CO₄³⁷⁺ as an even chain of five, lowest π state: a lower bound from the local energy of a combination of Slater functions

An electron moves around these fixed nuclei, with positions (x, y, z) in bohr:
  1: charge 6 at (0, 0, −2.71)
  2: charge 8 at (0, 0, −1.51)
  3: charge 8 at (0, 0, −0.31)
  4: charge 8 at (0, 0, 0.89)
  5: charge 8 at (0, 0, 2.09)
E is the lowest level that is odd in x. In atomic units, without the constant repulsion between the nuclei, H = −∇²/2 + V, where V is the sum over the nuclei of −(charge)/(distance from the nucleus). The lowest such state is χ = x times a positive function, as it has no nodes beyond those that its symmetry forces. Since ∇²χ = 0, ∇²(χf) = χΔf, where Δf = ∇²f + 2∇χ·∇f/χ.
A variational calculation with many Gaussians gives E ≈ −26.68 (computed). The task is to prove a lower bound without a basis set.

Terms that are alike share a coefficient, and are written as sums:
  Σ is over all the nuclei
  Σ_A is over nucleus 1
  Σ_B is over nucleus 2
  Σ_C is over nucleus 3
  Σ_D is over nucleus 4
  Σ_K is over the pair (1, 2), 1.2 apart
  Σ_L is over the pair (2, 3), 1.2 apart
  Σ_N is over the pair (4, 5), 1.2 apart
Inside a sum, a is the electron's distance from the first nucleus and b from the second. So |∇a| = 1 and Δa = 4/a, and c = ∇a·∇b is the cosine of the angle between the directions to the two nuclei. Also r² = x² + y² + z².

For a positive function P, which may have cusps but no kink across a surface, the local energy of φ = χP is
  W = Hφ/φ = V − ΔP/(2P).
For any state ψ of this symmetry, integration by parts gives ⟨ψ|H − W|ψ⟩ = ∫|∇ψ − ψ∇φ/φ|²/2 ≥ 0, so E ≥ inf W (Barta's inequality). If P is a linear combination of fixed functions, W ≥ a given bound is one linear constraint on the coefficients for each point, so the best bound comes from linear programs, and needs no integrals. Only a few constraints are active. Adding a multiple of f to P changes W at the rate ((V − W)f − Δf/2)/P. The sum of these rates, weighted by the active constraints' Lagrange multipliers, is the rate at which the best bound starts to change, so it gives the coefficient's sign. The exception is an f that outgrows P far away, as a negative coefficient would then make P negative. Limits are for ε → 0⁺. Where W diverges, the constraint is that its leading coefficient is not negative, and the rates are those of that coefficient. The rates use the printed coefficients. Multipliers and optimized values are only computed. The multipliers add up to 1, apart from those where W diverges, and negligible ones are left out. “Proved” means that P > 0 and W ≥ the bound were verified for all configurations by interval arithmetic on boxes, with 1/r as a coordinate far away, and with each pole bounded through its coefficient. Proved bounds are rounded down, and the gaps and their percentages come from the bounds and E as printed.

Far away, W tends to −k²/2 if P falls off as exp(−kr), so the bound can only approach E if k ≤ √(−2E) ≈ 7.30. Start with equal orbitals on all the nuclei, P = Σ(exp(−7a)). At a nucleus, W has a pole with coefficient 14/P minus the charge. For one nucleus of each kind:
  nucleus 1: P ≈ 1.000, coefficient 8.000
  nucleus 2: P ≈ 1.000, coefficient 6.000
  nucleus 3: P ≈ 1.000, coefficient 6.000
  nucleus 4: P ≈ 1.000, coefficient 6.000
  nucleus 5: P ≈ 1.000, coefficient 6.000
No pole is negative, and E ≥ −38.8 is proved, which leaves a gap of 12 to the computed E. W is lowest at (0, 0, 0.29), 0.60 from nuclei 3 and 4, which is constraint (1).

Each new term comes from a scan of simple ones, with exponents and constants sized from the variational calculation. Every candidate in turn is added, with all the coefficients roughly optimized, and is set aside if that fails or makes them very large. One of the rest is picked by how close its bound comes to the computed E, with a penalty for a long formula. The other candidates shown are sampled afterwards, favouring those that gain, but leaving out any that beat it or nearly tie. Pairs of the candidates shown are tried too, though some may be skipped. A pair is kept only if it looks clearly better than those tried that include the term picked and have no tiny coefficient. The search also tries dropping a term that it added earlier. These tries are reported only when they are adopted.

Round 1. About 150 candidates are tried for a term βf, including these:
  f = Σ_C(a exp(−7a)), Δf = Σ_C((4/a − 42 + 49a) exp(−7a)). It outgrows P far away, so β ≥ 0.
  f = Σ_C(a exp(−10a)), Δf = Σ_C((4/a − 60 + 100a) exp(−10a)).
  f = Σ_B(exp(−7a)), Δf = Σ_B((49 − 28/a) exp(−7a)).
  f = Σ_C(a² exp(−7a)), Δf = Σ_C((10 − 56a + 49a²) exp(−7a)). It outgrows P far away, so β ≥ 0.
  f = Σ_L(exp(−5a − 5b)), Δf = Σ_L((−20/a − 20/b + 50 + 50c) exp(−5a − 5b)).
With all the coefficients optimized again:
  f | rate at (1) | best β | bound
  Σ_C(a exp(−7a)) | 1.8 | 3.0 | −36.8
  Σ_C(a exp(−10a)) | −0.22 | −5.4 | −37.1
  Σ_B(exp(−7a)) | −0.0017 | no gain (meaning under about 1% of what is left to gain)
  Σ_C(a² exp(−7a)) | 1.7 | 2.2 | −36.4
  Σ_L(exp(−5a − 5b)) | −0.0054 | no gain
Keep Σ_C(a² exp(−7a)), so that P = Σ(exp(−7a)) + β Σ_C(a² exp(−7a)).
With β = 2, E ≥ −36.6 is proved, which leaves a gap of 9.9.
At the optimum, the active constraints are:
  (1) (0, 0, 1.48), 0.59 from nucleus 4: multiplier 0.994
  (2) (0.03, 0, 0.33), 0.56 from nucleus 4: multiplier 0.006

Round 2. About 150 candidates are tried for a term γf, including these:
  f = Σ_D(a² exp(−7a)), Δf = Σ_D((10 − 56a + 49a²) exp(−7a)).
  f = Σ_K((a − b)² exp(−3.5a − 3.5b)), Δf = Σ_K((8(a − b)/a − 14(a − b)²/a − 8(a − b)/b − 14(a − b)²/b + 4(1 − c) + 24.5(1 + c)(a − b)²) exp(−3.5a − 3.5b)).
  f = Σ_N((a − b)² exp(−3.5a − 3.5b)), Δf = Σ_N((8(a − b)/a − 14(a − b)²/a − 8(a − b)/b − 14(a − b)²/b + 4(1 − c) + 24.5(1 + c)(a − b)²) exp(−3.5a − 3.5b)).
  f = Σ_N(exp(−5.6a − 1.4b)), Δf = Σ_N((−22.4/a − 5.6/b + 1.96(17 + 8c)) exp(−5.6a − 1.4b)).
  f = Σ_B(a² exp(−10a)), Δf = Σ_B((10 − 80a + 100a²) exp(−10a)).
  f = Σ_A(exp(−7a)), Δf = Σ_A((49 − 28/a) exp(−7a)).
  f = Σ_N(exp(−5a − 5b)), Δf = Σ_N((−20/a − 20/b + 50 + 50c) exp(−5a − 5b)).
With all the coefficients optimized again:
  f | best γ | bound
  Σ_D(a² exp(−7a)) | 2.0 | −34.1
  Σ_K((a − b)² exp(−3.5a − 3.5b)) | no gain
  Σ_N((a − b)² exp(−3.5a − 3.5b)) | −6.9 | −34.4
  Σ_N(exp(−5.6a − 1.4b)) | 0.24 | −34.8
  Σ_B(a² exp(−10a)) | no gain
  Σ_A(exp(−7a)) | no gain
  Σ_N(exp(−5a − 5b)) | 3.0 | −34.7
Keep Σ_D(a² exp(−7a)), so that P = Σ(exp(−7a)) + β Σ_C(a² exp(−7a)) + γ Σ_D(a² exp(−7a)).
With γ = 2 and β = 10, E ≥ −34.3 is proved, which leaves a gap of 7.6.

Round 3. About 150 candidates are tried for a term δf, including these:
  f = Σ_B(exp(−20a)), Δf = Σ_B((400 − 80/a) exp(−20a)).
  f = Σ_L((a² − b²) exp(−10a)), Δf = Σ_L((−80a + 40b²/a + 100a² − 100b² + 40bc) exp(−10a)).
  f = Σ_B(exp(−10a)), Δf = Σ_B((100 − 40/a) exp(−10a)).
  f = Σ_B(a² exp(−7a)), Δf = Σ_B((10 − 56a + 49a²) exp(−7a)).
  f = Σ_L(exp(−5a − 5b)).
With all the coefficients optimized again:
  f | best δ | bound
  Σ_B(exp(−20a)) | no gain
  Σ_L((a² − b²) exp(−10a)) | 0.35 | −33.2
  Σ_B(exp(−10a)) | −0.50 | −33.5
  Σ_B(a² exp(−7a)) | 5.4 | −32.0
  Σ_L(exp(−5a − 5b)) | 1.4 | −33.6
Keep Σ_B(a² exp(−7a)), so that P = Σ(exp(−7a)) + β Σ_C(a² exp(−7a)) + γ Σ_D(a² exp(−7a)) + δ Σ_B(a² exp(−7a)).
With δ = 5, γ = 10 and β = 6, E ≥ −32.1 is proved, which leaves a gap of 5.4.

So far, P = Σ(exp(−7a)) + 6 Σ_C(a² exp(−7a)) + 10 Σ_D(a² exp(−7a)) + 5 Σ_B(a² exp(−7a))
gives E ≥ −32.1. The gap is 20% of the binding energy, −E.

The search went further, and tried other values of k. Those steps are left out, as each gained little or was not proved, but they did lead to a better bound. The best one proved is E ≥ −30.9, which leaves a gap of 4.2, and comes from
  P = Σ(exp(−6.3a)) + 7.4 Σ_C(a² exp(−6.3a)) + 7 Σ_D(a² exp(−6.3a)) + 6 Σ_B(a² exp(−6.3a)) − 10r² exp(−6.3√(0.3 + r²)).